Matching powers in a factorization for a three-term power-law potential in three dimensions

(a) A particle in three dimensions has H = −∇² + V with V = 4r² + 4r − 2/r (ħ²/2m = 1). E₀ is its lowest energy. Choose the factorization so as to cancel as much of V as possible. Does it give E₀ exactly?
(b) As in (a), with V = 4r² + 6r − 3/r.

Bounds are rounded outwards (lower ones down, upper ones up). Percentages come from the rounded numbers as printed.

(a) The ground state has no node, so work among radial states. Here ∇²ψ = ψ″ + 2ψ′/r, with weight r².

For real W(r), integrating ‖ψ′ + Wψ‖² by parts gives H = A†A + U, with A = d/dr + W and U = V + div W − W², where div W = W′ + 2W/r (it is enough to treat ψ that vanish near r = 0). As A†A ≥ 0, E₀ ≥ inf U, and a number lies under U if the difference can be written with no negative term. Take W = ar + b, and cancel the coefficients in U of
  r²: 4 − a² = 0, take a = 2
  r: 4 − 2ab = 4 − 4b = 0, so b = 1

With W = 2r + 1,
  div W = 6 + 2/r and W² = 4r² + 4r + 1
  U = 5
is constant. A annihilates χ = exp(−∫W), and χ = e^(−r² − r) has finite energy. So E₀ = 5 exactly.

For comparison: the state ψ = e^(−a²r²/2) has ⟨rⁿ⁺²⟩/⟨rⁿ⟩ = (n + 3)/(2a²) and ⟨r⟩ = 2/(√π·a), and kinetic energy 3a²/2. So ⟨H⟩ = 3a²/2 + 6/a² + 8/(√π·a) − 4a/√π, which has a minimum near a = 1.84, and a = 7/4 gives E₀ ≤ 147/32 + 96/49 + 32/(7√π) − 7/√π < 5.183. That is too high by 3.5% of the kinetic energy (5.21).

(b) Take W = ar + b, and cancel the coefficients in U of
  r²: 4 − a² = 0, take a = 2
  r: 6 − 2ab = 6 − 4b = 0, so b = 3/2

With W = 2r + 3/2,
  div W = 6 + 3/r and W² = 4r² + 6r + 9/4
  U = 15/4
is constant. A annihilates χ = exp(−∫W), and χ = e^(−r² − 3r/2) has finite energy. So E₀ = 15/4 exactly.

For comparison: take ψ = (1 + 4r)φ with φ = e^(−4r), so that ψ′/φ = −16r. Averaging over the normalized φ², ⟨rⁿ⁺¹⟩/⟨rⁿ⟩ = (n + 3)/8, so ⟨1/r⟩ = 4, ⟨r⟩ = 3/8, ⟨r²⟩ = 3/16, ⟨r³⟩ = 15/128 and ⟨r⁴⟩ = 45/512. Then
  norm = ⟨16r² + 8r + 1⟩ = 3 + 3 + 1 = 7
  kinetic = ⟨256r²⟩ = 48
  potential = ⟨64r⁴ + 128r³ + 52r² − 42r − 24 − 3/r⟩ = 45/8 + 15 + 39/4 − 63/4 − 24 − 12 = −171/8
and E₀ ≤ (48 − 171/8)/7 = 213/56 < 3.8036. That is too high by 0.78% of the kinetic energy (6.85).